Squares of differential operators for a position-dependent mass

(a) On the line, with p = −i d/dx, let H = px²p + p² + x⁴ + 4x. Enclose E₀, the infimum of ⟨H⟩.
(b) As in (a), with H = 2px²p + p² + x⁴ + 4x.
(c) As in (a), with H = 4px²p + p² + x⁴ + 4x.

Bounds are rounded outwards (lower ones down, upper ones up). Gaps and percentages come from the rounded numbers as printed.

(a) H is real, so take ψ real. Products are reduced by parts: ∫fψψ′ = −½∫f′ψ².

The squares
  ‖x²ψ − (5/6)ψ′ − (5/6)ψ‖² = ⟨(25/36)p² + x⁴ − (5/3)x² + (5/3)x + 25/36⟩
  ‖xψ′‖² = ⟨px²p⟩
  (11/36)‖ψ′ + (24/11)xψ + (17/11)ψ‖² = ⟨(11/36)p² + (16/11)x² + (68/33)x + 25/396⟩
  (7/33)‖xψ + (9/14)ψ‖² = ⟨(7/33)x² + (3/11)x + 27/308⟩
add up to ⟨H + 71/84⟩, so E₀ ≥ −71/84 > −0.846.

Mixing xψ′ into the squares does better:
  ‖x²ψ + (15/16)xψ′ − (1/16)ψ′ − (5/32)ψ‖² = ⟨(225/256)px²p − (15/128)pxp + (1/256)p² + x⁴ − (25/8)x² + (1/8)x + 175/1024⟩
  (31/256)‖xψ′ + (15/31)ψ′ + (16/31)xψ + (27/62)ψ‖² = ⟨(31/256)px²p + (15/128)pxp + (225/7936)p² + (1/31)x² − (35/496)x − 1905/31744⟩
  (30/31)‖ψ′ + (853/480)xψ + (1081/960)ψ‖² = ⟨(30/31)p² + (727609/238080)x² + (922093/238080)x − 469199/952320⟩
  (281/7680)‖xψ + (557/562)ψ‖² = ⟨(281/7680)x² + (557/7680)x + 310249/8632320⟩
These add up to ⟨H − 1555/4496⟩, so E₀ ≥ 1555/4496 > 0.345.

The state e^(−5(x + 2/3)²/6) has ⟨px²p⟩ = 121/108, ⟨p²⟩ = 5/6, ⟨x⁴⟩ = 10267/8100 and ⟨x⟩ = −2/3, so E₀ ≤ 121/108 + 5/6 + 10267/8100 − 8/3 = 1123/2025 < 0.555.

So 0.345 ≤ E₀ ≤ 0.555, a gap of 7.0% of the height above the least value of H's Weyl symbol (3.00). Numerically (uncertified) E₀ ≈ 0.5048. On the same scale the lower bounds −0.846 and 0.345 miss it by 45% and 5.3%, and the upper by 1.7%.

(b) The squares
  ‖x²ψ − (5/6)ψ′ − (5/6)ψ‖² = ⟨(25/36)p² + x⁴ − (5/3)x² + (5/3)x + 25/36⟩
  2‖xψ′‖² = ⟨2px²p⟩
  (11/36)‖ψ′ + (24/11)xψ + (17/11)ψ‖² = ⟨(11/36)p² + (16/11)x² + (68/33)x + 25/396⟩
  (7/33)‖xψ + (9/14)ψ‖² = ⟨(7/33)x² + (3/11)x + 27/308⟩
add up to ⟨H + 71/84⟩, so E₀ ≥ −71/84 > −0.85.

Mixing xψ′ into the squares does better:
  ‖x²ψ + (11/8)xψ′ + (1/8)ψ′ + (3/16)ψ‖² = ⟨(121/64)px²p + (11/32)pxp + (1/64)p² + x⁴ − (15/4)x² − (1/4)x − 57/256⟩
  (7/64)‖xψ′ − (11/7)ψ′ − (24/7)xψ − (17/14)ψ‖² = ⟨(7/64)px²p − (11/32)pxp + (121/448)p² + (9/7)x² + (93/56)x − 529/1792⟩
  (5/7)‖ψ′ + (9/5)xψ + (9/10)ψ‖² = ⟨(5/7)p² + (81/35)x² + (81/35)x − 99/140⟩
  (3/20)‖xψ + (11/12)ψ‖² = ⟨(3/20)x² + (11/40)x + 121/960⟩
These add up to ⟨H − 211/192⟩, so E₀ ≥ 211/192 > 1.09.

The state e^(−3(x + 1/2)²/4) has ⟨px²p⟩ = 15/16, ⟨p²⟩ = 3/4, ⟨x⁴⟩ = 43/48 and ⟨x⟩ = −1/2, so E₀ ≤ 15/8 + 3/4 + 43/48 − 2 = 73/48 < 1.53.

So 1.09 ≤ E₀ ≤ 1.53, a gap of 13% of the height above the least value of H's Weyl symbol (3.39). Numerically (uncertified) E₀ ≈ 1.386. On the same scale the lower bounds −0.85 and 1.09 miss it by 66% and 8.7%, and the upper by 4.2%.

(c) The squares
  ‖x²ψ − (2/3)ψ′ − ψ‖² = ⟨(4/9)p² + x⁴ − 2x² + (4/3)x + 1⟩
  4‖xψ′‖² = ⟨4px²p⟩
  (5/9)‖ψ′ + (9/5)xψ + (6/5)ψ‖² = ⟨(5/9)p² + (9/5)x² + (12/5)x − 1/5⟩
  (1/5)‖xψ + (2/3)ψ‖² = ⟨(1/5)x² + (4/15)x + 4/45⟩
add up to ⟨H + 8/9⟩, so E₀ ≥ −8/9 > −0.89.

Mixing xψ′ into the squares does better:
  ‖x²ψ + (11/6)xψ′ + (1/6)ψ′ + (1/2)ψ‖² = ⟨(121/36)px²p + (11/18)pxp + (1/36)p² + x⁴ − (9/2)x² − (1/3)x − 2/3⟩
  (23/36)‖xψ′ − (11/23)ψ′ − (36/23)xψ − (3/23)ψ‖² = ⟨(23/36)px²p − (11/18)pxp + (121/828)p² + (36/23)x² + (52/23)x − 53/138⟩
  (19/23)‖ψ′ + (35/19)xψ + (25/38)ψ‖² = ⟨(19/23)p² + (1225/437)x² + (875/437)x − 2035/1748⟩
  (5/38)‖xψ + (4/15)ψ‖² = ⟨(5/38)x² + (4/57)x + 8/855⟩
These add up to ⟨H − 397/180⟩, so E₀ ≥ 397/180 > 2.20.

The state e^(−3(x + 1/2)²/4) has ⟨px²p⟩ = 15/16, ⟨p²⟩ = 3/4, ⟨x⁴⟩ = 43/48 and ⟨x⟩ = −1/2, so E₀ ≤ 15/4 + 3/4 + 43/48 − 2 = 163/48 < 3.40.

So 2.20 ≤ E₀ ≤ 3.40, a gap of 31% of the height above the least value of H's Weyl symbol (3.83). Numerically (uncertified) E₀ ≈ 2.831. On the same scale the lower bounds −0.89 and 2.20 miss it by 97% and 16%, and the upper by 15%.